Cutting a C₂₀H₁₄ dianion with four hexagons into fragments: lower bounds in the Hubbard model

The neutral parent is C₂₀H₁₄, with the SMILES [CH2]c1ccc2c(c1)c1ccccc1c1c([CH2])cccc21. Its 20 carbons, numbered in that order, have one π orbital each, and the 23 bonds are 1–2–…–7, 8–9–…–16, 17–18–19–20, 2–7, 5–20, 6–8, 8–13, 14–20 and 15–17. The Hamiltonian is H = −t Σ hᵢⱼ + U Σ nᵢ↑nᵢ↓, where hᵢⱼ = Σσ (c†ᵢσ cⱼσ + h.c.) hops along a bond. Here t = 1 and U = 12, so energies are in units of t.

We bound E₀, the lowest energy of this finite lattice model with 22 π electrons, using interacting pieces of at most six atoms.

Bounds are rounded outwards (lower ones down, upper ones up, after a tiny safety margin that can shift even round values). Gaps and percentages come from the printed numbers.

From above, the best determinant found, with Sᶻ = 2, gives 17.833 and a matrix-product state of bond dimension 300 gives E₀ ≤ 15.176, with a hopping energy of −12.8. For a lower bound, put xᵢ = nᵢ − 1 and qᵢ = xᵢ²/2. Since Σxᵢ = 2, the on-site terms equal 12Σqᵢ + 12, and any multiple μ(Σxᵢ − 2) can be subtracted. If H is cut into pieces, E₀ is at least the sum of their lowest eigenvalues, each taken over all electron numbers N and spins S (Anderson's bound).

Start with the bonds. Each term is shared equally among those of the 23 pieces that contain it. Here μ = 5.4, which leaves a constant of 22.8. Like pieces share a row.

piece | how many | N, S | energy ≥
−h₁₂ + 12q₁ + 4q₂ − 5.4x₁ − 1.8x₂ | 2 | 3, 1/2 | −0.620
−h₂₃ + 4q₂ + 6q₃ − 1.8x₂ − 2.7x₃ | 8 | 3, 1/2 | −0.752
−h₃₄ + 6(q₃ + q₄) − 2.7(x₃ + x₄) | 6 | 3, 1/2 | −0.701
−h₅₆ + 4(q₅ + q₆) − 1.8(x₅ + x₆) | 7 | 2, 0 | −0.829

So E₀ ≥ 22.8 − 2×0.620 − 8×0.752 − 6×0.701 − 7×0.829 = 5.535. The pieces' ground states disagree: ⟨q₁₅⟩ is 0.073 in {14, 15} but 0.299 in {15, 16} (the trial state has 0.075). Moving a little of a term to the piece where it contributes the higher energy raises the sum.

The next table tunes the shares, then adds a free-electron piece that spans the whole graph (its minimum is −Σ|one-electron levels|), and then lets overlapping pieces trade terms Sᵢ·Sⱼ, xᵢxⱼ and longer hops that cancel in the sum. Each entry has its own tuned μ. A piece that lies inside a larger one is dropped. A linking piece is a bond that those rings miss, with its neighbours if that makes at most six.

pieces | how many | atoms in each | equal | tuned | free piece | trades | gap/hopping energy | seconds
bonds | 23 | 2 | 6.14 | 6.29 | 6.79 | 6.79 | 66% | 4.1
stars (an atom and its neighbours) | 18 | 3–4 | 11.60 | 12.96 | 12.96 | 12.97 | 17% | 7.8
connected triples | 34 | 3 | 10.52 | 11.32 | 11.32 | 11.38 | 30% | 14
hexagons with linking pieces | 6 | 4–6 | 12.93 | 13.47 | 13.47 | 13.51 | 13% | 23
connected sets of four | 58 | 4 | 11.03 | 13.20 | 13.20 | 13.28 | 15% | 230
bonds with all their neighbours | 21 | 4–6 | 12.16 | 13.65 | 13.65 | 13.80 | 11% | 89

For the bonds with all their neighbours, the three steps remove 49%, 0% and 5% of the equal shares' gap.

Here is a whole certificate on the hexagons with linking pieces, with the shares from the column “tuned” rounded. Here μ = 4.4, which leaves a constant of 20.8. A piece's slack is its mean in the trial state less its bound.

piece | copies | N, S | energy ≥ | slack
−h₁₂ − 0.5h₂₃ − 0.4h₂₇ + 12q₁ + 8.3q₂ + 2.8q₃ + 2q₇ − 4.4x₁ − 3.3x₂ − 1.1x₃ − 0.7x₇ | 1 | 5, 1/2 | −0.571 | 0.115
−0.5h₂₃ − 0.6h₂₇ − (h₃₄ + h₄₅ + h₆₇) − 0.4h₅₆ + 3.7q₂ + 9.2q₃ + 12q₄ + 5.7(q₅ + q₆) + 10q₇ − 1.1x₂ − 3.3x₃ − 4.4x₄ − 2(x₅ + x₆) − 3.7x₇ | 1 | 7, 1/2 | −1.405 | 0.296
−0.6(h₅₆ + h₁₄,₂₀) − (h₅,₂₀ + h₆₈ + h₁₃,₁₄) − 0.5h₈,₁₃ + 6.3(q₅ + q₆) + 6.4q₈ + 6.2q₁₃ + 6.9q₁₄ + 6.6q₂₀ − 2.4(x₅ + x₆) − 2.5x₈ − 2.3(x₁₃ + x₂₀) − 2.7x₁₄ | 1 | 7, 1/2 | −1.970 | 0.809
−(h₈₉ + h₉,₁₀ + h₁₀,₁₁ + h₁₁,₁₂ + h₁₂,₁₃) − 0.5h₈,₁₃ + 5.6q₈ + 12(q₉ + q₁₀ + q₁₁ + q₁₂) + 5.8q₁₃ − 1.9x₈ − 4.4(x₉ + x₁₀ + x₁₁ + x₁₂) − 2.1x₁₃ | 1 | 7, 1/2 | −1.557 | 0.232
−0.5(h₁₄,₁₅ + h₁₅,₁₇) − h₁₅,₁₆ + 2.3q₁₄ + 8.2q₁₅ + 12q₁₆ + 2.4q₁₇ − 0.8x₁₄ − 3.1x₁₅ − 4.4x₁₆ − 0.9x₁₇ | 1 | 5, 1/2 | −0.578 | 0.109
−0.5(h₁₄,₁₅ + h₁₅,₁₇) − 0.4h₁₄,₂₀ − (h₁₇,₁₈ + h₁₈,₁₉ + h₁₉,₂₀) + 2.8q₁₄ + 3.8q₁₅ + 9.6q₁₇ + 12(q₁₈ + q₁₉) + 5.4q₂₀ − 0.9x₁₄ − 1.3x₁₅ − 3.5x₁₇ − 4.4(x₁₈ + x₁₉) − 2.1x₂₀ | 1 | 7, 1/2 | −1.343 | 0.238

So E₀ ≥ 20.8 − 0.571 − 1.405 − 1.970 − 1.557 − 0.578 − 1.343 = 13.376. The slacks add up to 1.799, which is this certificate's gap up to rounding, and 45% of that lies in the piece on {5, 6, 8, 13, 14, 20}. The best entry in the table of all the cuts gives 13.80 ≤ E₀ ≤ 15.176.